Four electrons in a lattice of four wells, in one dimension

Four electrons (ħ = m = 1) move in the continuum between hard walls at x = ±8, in the potential v(x) = cos(πx/2). They have the softened Coulomb repulsion w(r) = 2/√(r² + 0.25). E is the lowest singlet, and E′ the lowest triplet.

Bounds, including those on w, one-electron levels and Onsager's cost, are rounded outwards (lower ones down, upper ones up). Gaps come from the printed numbers.

The lowest one-electron levels are:
orbital | free wavenumber | energy to first order in v | certified at least
1 | (1/16)π | 0.019 + 0 | −0.323
2 | (1/8)π | 0.077 + 0 | −0.304
3 | (3/16)π | 0.173 + 0 | −0.284
4 | (1/4)π | 0.308 − 0.500 | −0.275
Dropping w gives E ≥ −2 × 0.323 − 2 × 0.304 = −1.254, and w ≥ w(16) ≥ 0.124 for each of six pairs raises that to −0.510.

Onsager: w is positive definite, so the four electrons with countercharges 0.7, 0.7, 0.7 and 0.7 at −6, −2, 2 and 6 have energy ≥ 0, self-terms included. In place of their repulsion, v gains 0.7w(|x + 6|) + 0.7w(|x + 2|) + 0.7w(|x − 2|) + 0.7w(|x − 6|), at a cost of ½(4 + 0.7² + 0.7² + 0.7² + 0.7²)w(0) + 1.47w(4) + 0.98w(8) + 0.49w(12) ≤ 12.976. The new levels give E ≥ 2 × 2.296 + 2 × 2.299 − 12.976 = −3.786, worse than dropping w.

A preliminary trial state gives E ≤ 1.06. Bazley's inequality w ≥ P[P(w + c)⁻¹P]⁻¹P − c holds for any projection P and shift c > 0. If P keeps the orbital products with energy under the cutoff 1.06 + 6c, all others stay at or above 1.06, and a finite matrix gives the bound. Projected singly, the pairs in the orbitals (1,1,2,2), even or odd under exchange, would trade means for harmonic means:
pair | number | ⟨w⟩ | 1/⟨1/(w + 0.2)⟩ − 0.2
(1,1) even | 1 | 1.237 | 0.667
(1,2) odd | 3 | 0.949 − 0.567 ≈ 0.382 | 0.339
(1,2) even | 1 | 0.949 + 0.567 ≈ 1.516 | 0.831
(2,2) even | 1 | 0.926 | 0.456
First order is about −1.254 + 1.237 + 3 × 0.382 + 1.516 + 0.926 ≈ 3.571. The cutoff 2.26 keeps 406 singlets and gives 1.055. The best trial state's main configurations in the first eight orbitals have these uncertified weights.
orbitals | energy | in that matrix's lowest state | in the best trial state
(1,2,3,4) | −0.323 − 0.304 − 0.284 − 0.275 = −1.186 | 0.1810 | 0.1799
(1,1,2,2) | −2 × 0.323 − 2 × 0.304 = −1.254 | 0.1624 | 0.1621
(3,3,4,4) | −2 × 0.284 − 2 × 0.275 = −1.118 | 0.1369 | 0.1366
(1,1,3,3) | −2 × 0.323 − 2 × 0.284 = −1.214 | 0.1246 | 0.1268
(2,2,4,4) | −2 × 0.304 − 2 × 0.275 = −1.158 | 0.1161 | 0.1181
(1,2,2,3) | −0.323 − 2 × 0.304 − 0.284 = −1.215 | 0.0989 | 0.0972
(1,3,4,4) | −0.323 − 0.284 − 2 × 0.275 = −1.157 | 0.0922 | 0.0907
all others | – | 0.0879 | 0.0886

Rayleigh–Ritz gives upper bounds, and gaps are relative to w's effect, 2.31.
c | cutoff | states | lower | upper | gap | time
0.2 | 2.26 | 406 | 1.05504 | 1.05523 | 0.0082% | 0.53 s
0.5 | 4.06 | 1081 | 1.055141 | 1.055159 | 0.00078% | 1.9 s
At the fixed cutoff 2.26, c = 0.01 gives 1.05499, c = 0.1 gives 1.05502, c = 0.2 gives 1.05504 and c = 0.22 gives only the omitted states' 2.26 − 6 × 0.22 = 0.94. Altogether 1.055141 ≤ E ≤ 1.055159.

The same method encloses the other states.
state | bound without w | main orbitals and weight | lower | upper | minus E
lowest triplet | −1.234 | (1,1,2,3), 26% | 1.055281 | 1.055308 | [0.000122, 0.000167]
lowest quintet | −1.186 | (1,2,3,4), 98% | 1.055672 | 1.055687 | [0.000513, 0.000546]
The ratio of the quintet's excitation energy to the triplet's lies in [3.0, 4.5].

Other repulsions give:
w | E | E′ − E (≥ 0 by Lieb–Mattis)
0.2/√(r² + 0.25) | [−0.96764, −0.96744] | [0.00270, 0.00306]
0.5/√(r² + 0.25) | [−0.62282, −0.62269] | [0.00102, 0.00127]
1/√(r² + 0.25) | [−0.05893, −0.05885] | [0.00022, 0.00063]
3/√(r² + 0.25) | [2.15656, 2.15665] | [0, 0.00019]